A lower bound from overlapping impurity models for a 12-site piece of the triangular lattice in the Hubbard model

The sites, with one orbital each, lie on a triangular grid:

 1   2       3   4
   5   6   7   8
         9
  10  11  12

The 17 nearest-neighbour bonds are 1–2, 3–4, 5–6–7–8, 10–11–12, 1–5, 2–5, 2–6, 3–7, 3–8, 4–8, 6–9, 7–9, 9–11 and 9–12. The Hamiltonian is H = −t Σ hᵢⱼ + U Σ nᵢ↑nᵢ↓, where hᵢⱼ = Σσ (c†ᵢσ cⱼσ + h.c.) hops along a bond. Here t = 1 and U = 1, so energies are in units of t.

We bound E₀, the lowest energy of this finite lattice model with 13 electrons, by writing H as small impurity models plus free electrons.

Bounds are rounded outwards (lower ones down, upper ones up). Gaps and their percentages come from the printed numbers.

The one-electron levels are −3.189, −2.414, −2.119, −0.866, −0.128, 0.414, 1 (three times), 1.405, 1.897 and 2, so 13 free electrons leave an open shell, with one in the three orbitals at 1. The best determinant found gives −12.050 and a Lanczos vector of spin 1/2 over 731,808 determinants gives E₀ ≤ −12.214. The difference, 0.164, serves as the correlation energy.

Let P be the spin-summed density matrix of free electrons at a temperature τ. For τ = 0.1, the best of seven tried for single sites, the chemical potential is 0.84 and the occupations, each rounded from its full value, are over 1.99 (×5), 1.97, 0.34 (×3), 0.01 and under 0.01 (×2). In P, site i is tied to just one other orbital, its bath fᵢ ∝ Σ Pᵢⱼcⱼ over j ≠ i. Since n↑n↓ = 0.5(n − 1)² + 0.5(n − 1), we take from H, for each site, the two-orbital piece 0.5(nᵢ − 1)² − vΣσ(c†ᵢσfᵢσ + h.c.) + a(nᵢ − 1) + b(Σσ f†ᵢσfᵢσ − 1), with fᵢ normalized. What remains has no interaction, and the lowest energies of all the parts add up to a lower bound, although the fᵢ overlap. A piece's lowest energy is taken over all electron numbers. Below, fᵢ is row i of 100P, rounded and without its smallest entries, for the first of the equivalent sites; v, a and b are tuned; and the slack is the piece's mean in the symmetry-averaged trial state less its bound.

sites | fᵢ ∝ | v | a | b | energy ≥ | slack
1, 4 | −45c₆ + 42c₂ + 42c₅ − 30c₄ + 13c₃ + 13c₈ + 12c₁₂ + 11c₇ − 8c₉ − 7c₁₀ + 7c₁₁ | 0.16 | −0.3 | 0.02 | −0.1894 | 0.034
2, 3, 5, 8 | 51c₅ + 43c₆ + 42c₁ + 13c₄ − 13c₇ − 7c₉ − 3c₃ − 3c₈ + 3c₁₀ | 0.35 | −0.2 | −0.35 | −0.5027 | 0.050
6, 7 | −45c₁ + 43c₂ + 43c₅ + 43c₉ + 32c₇ − 20c₁₂ − 13c₃ − 13c₈ + 11c₄ − 10c₁₁ + 3c₁₀ | 0.41 | 0.22 | 0.43 | −0.6214 | 0.023
9 | 55c₁₂ + 43c₆ + 43c₇ + 38c₁₁ − 19c₁₀ − 8c₁ − 8c₄ − 7c₂ − 7c₃ − 7c₅ − 7c₈ | 0.51 | −0.37 | −0.53 | −0.8077 | 0.032
10 | 73c₁₁ − 40c₁₂ − 19c₉ − 7c₁ − 7c₄ + 3c₂ + 3c₃ + 3c₅ + 3c₆ + 3c₇ + 3c₈ | 0.42 | −0.34 | 0.2 | −0.7197 | 0.007
11 | 73c₁₀ + 54c₁₂ + 38c₉ − 10c₆ − 10c₇ + 7c₁ + 7c₄ | 0.89 | −0.8 | −0.91 | −1.5501 | 0.006
12 | 55c₉ + 54c₁₁ − 40c₁₀ − 20c₆ − 20c₇ + 12c₁ + 12c₄ | 0.41 | −0.42 | −0.23 | −0.6189 | 0.024

The 12 pieces add up to at least −7.3288. H's one-body matrix less theirs has eigenvalues e = −2.068, −1.072, −0.240, 0.655, 0.888, 0.892, 0.895, 0.898, 0.899 (three times) and 1.315, and the remainder is Σ e(n − 1) over those orbitals, plus (U/2)(13 − 12) = 0.5. With 13 electrons Σ e(n − 1) is at least −5.855, so E₀ ≥ 0.5 − 5.855 − 7.3288 = −12.6838. The 12 pieces' slacks add up to 0.383, which is 82% of the 0.4698 between this and the upper bound.

With P unrounded, τ sets how far the baths reach. A piece can also be a bond with its baths (orthogonalized to it and each other), any one-body terms and tuned shares of U. Each bound is found and verified in about 0.2 s for sites and 1 s for bonds, and gaps are shares of the correlation energy.

τ | neighbours' share of Σ Pᵢⱼ², i ≠ j | E₀ ≥ from 12 sites | gap | E₀ ≥ from 17 bonds | gap
0.1 | 78% | −12.663 | 274% | −12.374 | 98%
0.2 | 82% | −12.743 | 323% | −12.406 | 117%
0.3 | 86% | −12.801 | 358% | −12.440 | 138%
0.5 | 92% | −12.814 | 366% | −12.460 | 150%
0.7 | 95% | −12.819 | 369% | −12.468 | 155%
1 | 98% | −12.824 | 372% | −12.479 | 162%
2 | 99.6% | −12.844 | 384% | −12.504 | 177%

At τ = 0.1, the 24 connected triples with their baths (up to six orbitals, 35 s) give E₀ ≥ −12.268, a gap of 33%. Without baths, the bounds and gaps are −14.422 (1346%) for sites, −13.932 (1048%) for bonds, −13.027 (496%) for triples and −12.634 (256%) for connected sets of four. At best, −12.268 ≤ E₀ ≤ −12.214. At other U, the best of those temperatures give:

U | best determinant | E₀ ≤ | τ | E₀ ≥ from sites | gap | τ | E₀ ≥ from bonds | gap
0.5 | −13.8191 | −13.8596 | 0.1 | −14.0459 | 460% | 0.1 | −13.9156 | 138%
2 | −8.694 | −9.225 | 1 | −10.437 | 228% | 0.1 | −9.780 | 105%
4 | −3.640 | −4.820 | 2 | −6.699 | 159% | 2 | −5.803 | 83%
8 | 3.020 | 1.540 | 2 | −1.136 | 181% | 2 | 0.131 | 95%